Exact dimer ground states of a spin-(1, 1, ½, ½, ½) chain with two dimers and a lone spin per cell

Each cell n ∈ ℤ has spins aₙ, bₙ, cₙ, dₙ and fₙ of lengths 1, 1, ½, ½ and ½ (ħ = 1), in that order. With Tₙ = aₙ + bₙ and Uₙ = cₙ + dₙ,

H = D + λV, D = Σₙ [0.5 Tₙ² + 0.5 Uₙ²], V = Σₙ [cₙ·Tₙ + fₙ·Uₙ + bₙ₊₁·Uₙ].

Singlets on these dimers have energy 0. Bracket the range −λ₋ ≤ λ ≤ λ₊ in which no state is lower.

Bounds are rounded outwards (lower ones down, upper ones up), but values after ≈ are rounded to the nearest. Percentages come from the printed bounds.

If C is a spin, or a sum of spins, outside a dimer of total spin T, and has length at most ℓ, then −r T²/2 ≤ C·T ≤ ℓ T²/2, with r = 1 for ℓ = ½ and ℓ + 1 otherwise, the triplet being the worst case. H ≥ 0 as long as each dimer's term in D pays for its terms in λV.

For λ > 0, the terms of V, grouped by dimer, obey cₙ·Tₙ ≥ −Tₙ²/2 and (fₙ + bₙ₊₁)·Uₙ ≥ −(5/2) Uₙ²/2, so λ₊ ≥ 2/5. H is also the sum of the translates of

0.5 T₂² + 0.5 U₁² + λ[c₂·T₂ + f₁·U₁ + b₂·U₁],

which on c₁…c₂ first turns negative at |λ| = 0.5278 for total spin 0, 0.6131 for 1, 1.2107 for 2 and 8.0000 for 3 (and no sooner for any other), so λ₊ ≥ 0.527.

Any state with ⟨λV⟩ < 0 wins once |λ| > ⟨D⟩/|⟨V⟩|. Trial states that gained little or nothing are left out. As a product state that repeats every two cells, couple c₁ + a₂ (spin 3/2) with b₂ to total spin ½, pointing down, so that ⟨c₁·b₂⟩ = −5/6, ⟨a₂·b₂⟩ = −5/3, ⟨cᶻ₁⟩ = −5/18, ⟨aᶻ₂⟩ = −5/9 and ⟨bᶻ₂⟩ = 1/3; likewise c₂ + a₃ with b₃, pointing up; couple d₁ with f₁ to a singlet, so that ⟨d₁·f₁⟩ = −3/4; likewise d₂ with f₂. Per cell this has ⟨D⟩ = 13/12 and ⟨V⟩ = −533/324, so λ₊ ≤ 27/41 ≈ 0.6585. The best state of a finite run, with singlets and unpolarized lone spins elsewhere, gives λ₊ ≤ 0.6032 on c₁…b₂ (total spin ½), 0.5899 on c₁…d₂ (½), 0.5805 on c₁…f₂ (0) and 0.5587 on c₁…b₃ (0). Sharing each term among its copies in a cluster, equally or optimally, gives these lower bounds on λ₊:

best cluster tried of each length | equal shares | optimized | short of 0.5587 by | time
c₁…c₂ | 0.527 | 0.527 | 5.7% | 0.03 s
a₁…b₂ | 0.525 | 0.535 | 4.2% | 0.08 s
a₁…c₂ | 0.479 | 0.539 | 3.5% | 0.2 s
f₁…c₃ | 0.479 | 0.539 | 3.5% | 0.7 s
c₁…b₃ | 0.497 | 0.5419 | 3.0% | 5 s

So 0.5419 ≤ λ₊ ≤ 0.5587. The lower bound comes from the row c₁…b₃, and the upper from the finite run c₁…b₃, by separate certificates that are not printed.

For λ < 0, the terms of −V, grouped by dimer, obey −cₙ·Tₙ ≥ −(1/2) Tₙ²/2 and −(fₙ + bₙ₊₁)·Uₙ ≥ −(3/2) Uₙ²/2, so λ₋ ≥ 2/3. H is also the sum of the translates of

0.5 T₂² + 0.5 U₁² + λ[c₂·T₂ + f₁·U₁ + b₂·U₁],

which on c₁…c₂ first turns negative at |λ| = 0.9296 for total spin 1, 0.8493 for 2, 1.1293 for 3 and 1.6000 for 4 (and no sooner for any other), so λ₋ ≥ 0.849.

As a product state that repeats every cell, couple d₁ + b₂ (spin 3/2) with a₂ to total spin ½, pointing up, so that ⟨d₁·a₂⟩ = −5/6, ⟨a₂·b₂⟩ = −5/3, ⟨dᶻ₁⟩ = 5/18, ⟨bᶻ₂⟩ = 5/9 and ⟨aᶻ₂⟩ = −1/3; point c₁, f₁ up. Per cell this has ⟨D⟩ = 11/9 and ⟨V⟩ = 23/18, so λ₋ ≤ 22/23 ≈ 0.9565. Finite runs give λ₋ ≤ 0.9114 on c₁…b₂ (total spin 3/2), 0.8869 on c₁…d₂ (3/2), 0.8848 on c₁…f₂ (2) and 0.8700 on c₁…b₃ (2). Matrix-product states of bond dimension χ give λ₋ ≤ 1.3291/1.5447 ≤ 0.8605 (χ = 4) and 1.2851/1.5020 ≤ 0.8556 (χ = 8). Clusters give these lower bounds on λ₋:

best cluster tried of each length | equal shares | optimized | short of 0.8556 by | time
c₁…c₂ | 0.8493 | 0.8493 | 0.74% | 0.04 s
b₁…c₂ | 0.8493 | 0.8493 | 0.74% | 0.05 s
a₁…c₂ | 0.777 | 0.8494 | 0.72% | 0.3 s
f₁…c₃ | 0.777 | 0.8494 | 0.72% | 0.6 s
c₁…b₃ | 0.806 | 0.8501 | 0.64% | 5 s

So 0.8501 ≤ λ₋ ≤ 0.8556. The lower bound comes from the row c₁…b₃, and the upper from the state with χ = 8, by separate certificates that are not printed.